Weighted cluster bounds for the t–J–V model on a chain with four-rings and five sites per cell at n = 7/10

Spin-½ electrons move on an infinite one-dimensional lattice with sites A, B, C, D and E in each cell, and the operators c are projected so that no site is doubly occupied. Each cell's bonds, with the far end's cell offset in brackets, are of three types:
  α: A–D
  β: B–C, C–E, C–B(1), C–E(1)
  γ: C–D
Coordination numbers are 1 for A, 2 for B, D and E, and 5 for C.

  H = Σ_bonds [−t T_ij + V n_i n_j + J(S_i·S_j − (1/4) n_i n_j)],

with T_ij = Σ_σ (c†_iσ c_jσ + h.c.), n_i = n_i↑ + n_i↓ and S_i the spin at i. Here t = 1, V = 1 and J = 1. There are n = 7/10 electrons per site, or 7/2 per cell, and e is the ground-state energy per site. How well do clusters of 2 to 10 sites bound e from below?

Bounds are rounded outwards (lower ones down, upper ones up), and levels are rounded down unless marked “about”. Unless stated otherwise, gaps and percentages come from the printed numbers.

Single bonds. Sharing each site's terms equally among its bonds writes H − μ Σ n_i, with μ = 2.5, as a sum of two-site operators h.
  α, 1 per cell (1 = A, 2 = D): h = −T_12 + S_1·S_2 + 0.75 n_1 n_2 − 2.5 n_1 − 1.25 n_2. With N = 0 to 2 electrons the lowest levels are 0, −1.875 − 0.125√89 ≥ −3.0543 and −3.75.
  β, 4 per cell (1 = B, 2 = C): h = −T_12 + S_1·S_2 + 0.75 n_1 n_2 − 1.25 n_1 − 0.5 n_2. The levels are 0, −0.875 − 0.125√73 ≥ −1.9431 and −1.75.
  γ, 1 per cell (1 = C, 2 = D): h = −T_12 + S_1·S_2 + 0.75 n_1 n_2 − 0.5 n_1 − 1.25 n_2. The levels are 0, −0.875 − 0.125√73 ≥ −1.9431 and −1.75.
A cell has ⟨Σ n_i⟩ = 3.5, so e ≥ [−3.75 + 4 × (−1.9431) − 1.9431 + 2.5 × 3.5]/5 = −0.9431.

Upper bounds come from trial states. Uncorrelated sites, filled at random, have energy 0.441. A Fermi sea with one fixed spin direction on each site in a doubled cell (a net spin of 0.25 per site, densities that differ by up to 0.48 on equivalent sites) gives e ≤ −0.2468. Matrix-product states of bond dimension 16, 40 and 100 give e ≤ −0.3893, −0.3907 and −0.3909. A gap is the distance from a lower bound to −0.3909, relative to the energy 0.441 + 0.3909 = 0.8319 gained over the uncorrelated sites.

Anderson's clusters. Averaging a ground state over the lattice's symmetries keeps its energy and gives equivalent terms equal means. The equivalent sites are B ~ E. So if a cluster operator h has the same total coefficient, for each type of term, as one cell of H − μ Σ n_i, then 5e − 3.5μ = ⟨h⟩, which is at least the lowest level λ of h over all sectors of particle number and Sᶻ. Each bound has its own best μ, and a cluster's means refer to a mixture of the lowest states of h with the right density. Several clusters (I, II, …) may share h, and then their λ add. In equal sharing, each of them counts once for every symmetric copy that it has per cell. The table gives the lower bound on e when each total is shared equally, and when the shares are optimized. Sites are named by position, so B1 is site B of cell 1.
row | sites | shape | bonds | largest sector | equal weights | optimized | gap | seconds
(a) | A0 C0 D0; B0 C0 E0 | path; path | 1α 1γ; 2β | 6 | −0.8271 | −0.8255 | 52% | <0.1
(b) | A0 C0 D0; C0 B1 C1 | path; path | 1α 1γ; 2β | 6 | −0.7854 | −0.7666 | 45% | <0.1
(c) | A0 B0 C0 D0 | path | 1α 1β 1γ | 12 | −0.7845 | −0.7845 | 47% | <0.1
(d) | A0 B0 C0 D0 E0 | tree | 1α 2β 1γ | 30 | −0.6418 | −0.6418 | 30% | <0.1
(e) | A0 C0 D0 B1 C1 | path | 1α 2β 1γ | 30 | −0.6369 | −0.6313 | 29% | <0.1
(f) | A0 C0 D0 B1 C1 E1 | 4-ring, two dangling sites | 1α 4β 1γ | 90 | −0.5852 | −0.5659 | 21% | 0.1
(g) | A0 C0 D0 B1 C1 D1 E1 | 4-ring, three dangling sites | 1α 4β 2γ | 210 | −0.5691 | −0.5572 | 20% | 0.2
(h) | A0 B0 C0 D0 B1 C1 E1 | 4-ring, three dangling sites | 1α 5β 1γ | 210 | −0.5374 | −0.4700 | 9.5% | 0.3
(i) | A0 C0 D0 A1 B1 C1 D1 E1 | 4-ring, four dangling sites | 2α 4β 2γ | 560 | −0.5551 | −0.5551 | 20% | 0.2
(j) | A0 B0 C0 D0 E0 B1 C1 E1 | 4-ring, four dangling sites | 1α 6β 1γ | 560 | −0.5013 | −0.4112 | 2.4% | 0.5
(k) | C0 A1 B1 C1 D1 E1 B2 C2 E2 | two 4-rings, two dangling sites | 1α 8β 1γ | 1680 | −0.5278 | −0.4090 | 2.2% | 1
(l) | C0 D0 A1 B1 C1 D1 E1 B2 C2 E2 | two 4-rings, three dangling sites | 1α 8β 2γ | 4200 | −0.5182 | −0.4088 | 2.2% | 5
With equal weights (i), (k) and (l) each lose to some smaller cluster. Optimized, (h) with 7 sites beats every equal-weight row.

Number the sites as listed, from 1. Row (a) has bonds α 13, γ 23 in I and β 12 23 in II. Its optimized weights, at μ = 0.87, round to
  h on I = −T_13 − T_23 + S_1·S_3 + S_2·S_3 + 0.75 n_1 n_3 + 0.75 n_2 n_3 − 0.87 n_1 − 0.87 n_3.
  h on II = −4(T_12 + T_23)/2 + 4(S_1·S_2 + S_2·S_3)/2 + 3(n_1 n_2 + n_2 n_3)/2 − 1.74(n_1 + n_3)/2 − 0.87 n_2.
With 0, 1, 2, … electrons the lowest levels are about 0.00, −2.13, −2.604, −1.24 on I; 0.00, −3.70, −4.568, −1.61 on II. The proved minima give e ≥ [−2.6041 − 4.5685 + 0.87 × 3.5]/5 ≥ −0.8256. Keeping more decimals of the minima gives −0.8255.

Row (e) has bonds α 13, β 24 45, γ 23. Its optimized weights, at μ = 1.53, round to
  h = −T_13 − 2.36 T_24 − 1.64 T_45 − T_23 + S_1·S_3 + 3.32 S_2·S_4 + 0.68 S_4·S_5 + S_2·S_3 + 0.75 n_1 n_3 + 2.11 n_2 n_4 + 0.89 n_4 n_5 + 0.75 n_2 n_3 − 1.53 n_1 − 3.06 n_4 − 0.78 n_2 − 0.75 n_5 − 1.53 n_3.
The levels are about 0.00, −5.08, −7.73, −8.513, −8.507, −6.47. The proved minimum gives e ≥ [−8.5131 + 1.53 × 3.5]/5 ≥ −0.6317. A separate certificate, not shown, has less rounded coefficients, and its own minimum over all particle numbers gives −0.6313.

Row (f) has bonds α 13, β 24 26 45 56, γ 23. Its optimized weights, at μ = 1.08, round to
  h = −T_13 − 3.25(T_24 + T_26)/2 − 0.75(T_45 + T_56)/2 − T_23 + S_1·S_3 + 2.25(S_2·S_4 + S_2·S_6)/2 + 1.75(S_4·S_5 + S_5·S_6)/2 + S_2·S_3 + 0.75 n_1 n_3 + 2.02(n_2 n_4 + n_2 n_6)/2 + 0.98(n_4 n_5 + n_5 n_6)/2 + 0.75 n_2 n_3 − 1.08 n_1 − 2.16(n_4 + n_6)/2 − 0.63 n_2 − 0.45 n_5 − 1.08 n_3.
The levels are about 0.00, −3.46, −5.52, −6.612, −6.609, −6.29, −3.74. The proved minimum gives e ≥ [−6.6125 + 1.08 × 3.5]/5 = −0.5665. A separate certificate with less rounded coefficients gives −0.5659.

Row (k) has bonds α 25, β 13 16 34 46 47 49 78 89, γ 45. In its certificate, at μ = 1.135, h is the sum over rows of the coefficient times the average of the operators.
operators | equal share | mean at equal shares (uncertified) | optimized coefficient, rounded
T_ij on β bonds, total −4:
  T_13, T_16, T_78, T_89 | 1/2 | 0.70 | −0.252
  T_34, T_46, T_47, T_49 | 1/2 | 0.35 | −3.748
S_i·S_j on β bonds, total 4:
  S_1·S_3, S_1·S_6, S_7·S_8, S_8·S_9 | 1/2 | −0.16 | 0.222
  S_3·S_4, S_4·S_6, S_4·S_7, S_4·S_9 | 1/2 | −0.02 | 3.778
n_i n_j on β bonds, total 3:
  n_1 n_3, n_1 n_6, n_7 n_8, n_8 n_9 | 1/2 | 0.23 | −0.219
  n_3 n_4, n_4 n_6, n_4 n_7, n_4 n_9 | 1/2 | 0.19 | 3.219
n_i on C, total −1.135:
  n_1, n_8 | 2/3 | 0.49 | 0.183
  n_4 | 1/3 | 0.32 | −1.318
The terms that leave no choice add −T_25 − T_45 + S_2·S_5 + 0.75 n_2 n_5 + S_4·S_5 + 0.75 n_4 n_5 − 1.135 n_2 − 2.27(n_3 + n_6 + n_7 + n_9)/4 − 1.135 n_5.
The levels are about 0.00, −3.24, −5.20, −5.93, −5.96, −6.017, −6.017, −5.998, −6.017, −3.52. The proved minimum gives e ≥ [−6.0174 + 1.135 × 3.5]/5 ≥ −0.4090. Equal weights let ⟨T_13⟩ exceed ⟨T_34⟩ by 0.35, and the optimum brings both to about 0.47.

Reweighting (k) gains 0.1188, or 87% of its gap at equal weights. By the unrounded bounds of separate runs, reweighting only T_ij gives 74% of that gain, only S_i·S_j gives 38%, only n_i gives 8% and only n_i n_j gives 1%. Reweighting all but T_ij gives 79%, all but S_i·S_j gives 81%, all but n_i gives 96% and all but n_i n_j gives 93%.

The gap 0.0181 of (k) splits among the terms of H by the difference of their uncertified means:
term | coefficient per site | mean in the bound | in the best trial state | part of the gap
T_ij on α bonds | −0.2 | 0.46146 | 0.47353 | −0.00241
T_ij on β bonds | −0.8 | 0.46563 | 0.43921 | 0.02114
T_ij on γ bonds | −0.2 | 0.35579 | 0.34671 | 0.00182
S_i·S_j on α bonds | 0.2 | −0.36197 | −0.36052 | 0.00029
n_i n_j on α bonds | 0.15 | 0.51095 | 0.50057 | −0.00156
S_i·S_j on β bonds | 0.8 | −0.06086 | −0.04823 | 0.01010
n_i n_j on β bonds | 0.6 | 0.24163 | 0.22634 | −0.00917
S_i·S_j on γ bonds | 0.2 | −0.02896 | −0.02225 | 0.00134
n_i n_j on γ bonds | 0.15 | 0.21495 | 0.19164 | −0.00350
These approximate parts add up to 0.01805.

Result: −0.4088 ≤ e ≤ −0.3909, a gap of 2.2%. The lower bound comes from row (l), by a separate certificate that is not shown. The best mean-field energy found, −0.2468, is too high by 0.1441 to 0.1620.